The Hartree–Fock weight in quartet KSi, from energy moments

KSi has a bond of 3.08 Å, with z pointing from K to Si. Ĥ is the Coulomb Hamiltonian of 5 electrons (28 more are frozen) in 8 orbitals: 9σ² 10σ¹ 4π² of Hartree–Fock (ROHF) in def2-TZVP, and the 4 virtual combinations closest to the ANO-RCC-MB space. Its rounded integrals define a finite-basis problem, not the continuum one. Energies are in mEh, with totals counted from E(ROHF) = −888.044 Eh. The spin-averaged Fock levels are 9σ −456 (87% on Si), 10σ −50 (92% on Si), 4π −38 (94% on Si), 11σ 9 (95% on K), 5π 87 (93% on K) and 12σ 142 (83% on K). Percentages are uncertified weights of orbitals on atoms and, below, of vectors in excitations i → a of the ROHF determinant (only the largest are listed).

ψ is the lowest of 144 ⁴A₂ states (in C₂v), with energy E₀. Bound w = |⟨Φ|ψ⟩|², for the ROHF determinant Φ, from its Lanczos coefficients a_k (diagonal) and b_k, which encode its energy moments, and a sharp floor under the second level. Bounds are rounded outwards. Widths are taken from the printed bounds; other table entries, intermediate steps and diagnostics use unrounded values.

As exceptions, (V/D)², the share of the variance and the share of the slack come from the printed numbers.

The second ⁴A₂ level (85% 10σ → 11σ), rounded down, is β = 84. A verified Cholesky factorization of Ĥ − β plus a rank-one term proves that only ψ lies below it (this step needs the whole matrix, and is not timed below). So w is Φ's whole weight below 84. These are the heaviest excitations in ψ, each with the norm V and mean energy D of its part of ĤΦ, and the first-order weight (V/D)² (all uncertified):
excitation | coupling V | energy D | (V/D)² | weight in ψ
10σ → 11σ | 0 | – | 0 | 0.0019
10σ 4π → 11σ 5π | 11 | 419 | 0.00069 | 0.0014
4π → 5π | 0 | – | 0 | 0.0013
9σ² → 4π 5π | 24 | 774 | 0.00096 | 0.0011
9σ 4π → 5π 12σ | 19 | 685 | 0.00077 | 0.0010

Their V² make up 39% of the variance, b₁² = 52.09². With a₁ = 0, Cantelli's inequality gives w ≥ 84²/(84² + 52.09²) ≈ 0.722. Next, a₂ = 682.86, so the Ritz values are 341.43 ∓ √(341.43² + 52.09²) = −3.95 and 686.81. As E₀ is below the first, averaging (Ĥ − 686.81)² in Φ gives w ≤ (52.09² + 686.81²)/690.76² ≈ 0.995 (Gauss). For the other side, the pivots of the Lanczos matrix minus β start from d₁ = −84, with d₂ = 682.86 − 84 + 52.09²/84 = 631.2. Closing the chain with a* = β + b₂²/d₂ = 84 + 246.95²/631.2 = 180.6 makes β an eigenvalue, with the levels −7.4, 84 and 786.9 (Gauss–Radau) and the lowest eigenvector (1, −0.1423, 0.1869). No spectrum with these moments has less weight below β (Chebyshev–Markov–Stieltjes), so w ≥ 1/(1 + 0.1423² + 0.1869²) ≈ 0.947.

Repeating this for 10 steps (0.8 ms to find a_k and b_k), the lowest levels also enclose E₀ (Lehmann, Ritz). The last column uses the uncertified w = 0.98652:
k | a_k | b_k | d_k | a* | E₀ ≥ | E₀ ≤ | w ≥ | w ≤ | width/(1 − w)
1 | 0 | 52 | −84 | 52 | −32.4 | 0 | 0.722 | 1 | 21
2 | 683 | 247 | 631 | 181 | −7.5 | −3.9 | 0.947 | 0.995 | 3.6
3 | 784 | 491 | 603 | 484 | −5.7 | −4.4 | 0.972 | 0.993 | 1.6
4 | 1218 | 652 | 733 | 663 | −5.16 | −4.64 | 0.9806 | 0.9906 | 0.74
5 | 1466 | 776 | 802 | 834 | −5.00 | −4.74 | 0.9837 | 0.9895 | 0.43
6 | 1519 | 697 | 686 | 793 | −4.94 | −4.80 | 0.9851 | 0.9885 | 0.25
7 | 1275 | 515 | 482 | 635 | −4.906 | −4.849 | 0.9857 | 0.9876 | 0.14
8 | 1192 | 529 | 557 | 586 | −4.893 | −4.868 | 0.98614 | 0.98701 | 0.065
9 | 1468 | 892 | 882 | 987 | −4.887 | −4.873 | 0.98633 | 0.98685 | 0.039
10 | 1773 | 753 | 786 | 806 | −4.8838 | −4.8772 | 0.98643 | 0.98673 | 0.022

At k = 3, 69% of the slack is in the lower bound, whose spectrum puts 0.022 at 84. The true second level has 0.0030, and the heaviest excited levels have 0.0030 at 84 (85% 10σ → 11σ), 0.0024 at 134 (89% 4π → 5π) and 0.00097 at 397 (56% 4π² → 5π²), uncertified. Lowering β to 40 or 13 would leave w ≥ 0.928 or 0.704. Knowing E₀ = −4.88 would give Eckart's w ≥ 84/88.88 ≈ 0.945, and Gordon's w ≤ 1/(1 + (4.88/52.09)²) ≈ 0.992, and then [0.9812, 0.9889] at k = 2, [0.9847, 0.9878] at k = 3 and [0.9857, 0.9872] at k = 4.

Varying K–Si, with new orbitals each time:
K–Si | b₁ | a₂ | b₂ | β | w ≥ (Cantelli) | w at k = 2 | w later | heaviest excitation
2.70 Å | 51 | 702 | 247 | 89 | 0.750 | [0.955, 0.995] | [0.9862, 0.9907] at k = 5 | 0.17% 10σ → 11σ
3.08 Å | 52 | 683 | 247 | 84 | 0.722 | [0.947, 0.995] | [0.9851, 0.9885] at k = 6 | 0.19% 10σ → 11σ
3.60 Å | 54 | 653 | 238 | 67 | 0.605 | [0.920, 0.994] | [0.9806, 0.9844] at k = 7 | 0.27% 10σ → 11σ
4.20 Å | 57 | 627 | 213 | 46 | 0.394 | [0.864, 0.992] | [0.9741, 0.9780] at k = 9 | 0.44% 10σ → 11σ
4.90 Å | 70 | 609 | 143 | 30 | 0.156 | [0.826, 0.988] | [0.9675, 0.9716] at k = 10 | 0.41% 10σ 4π → 11σ 5π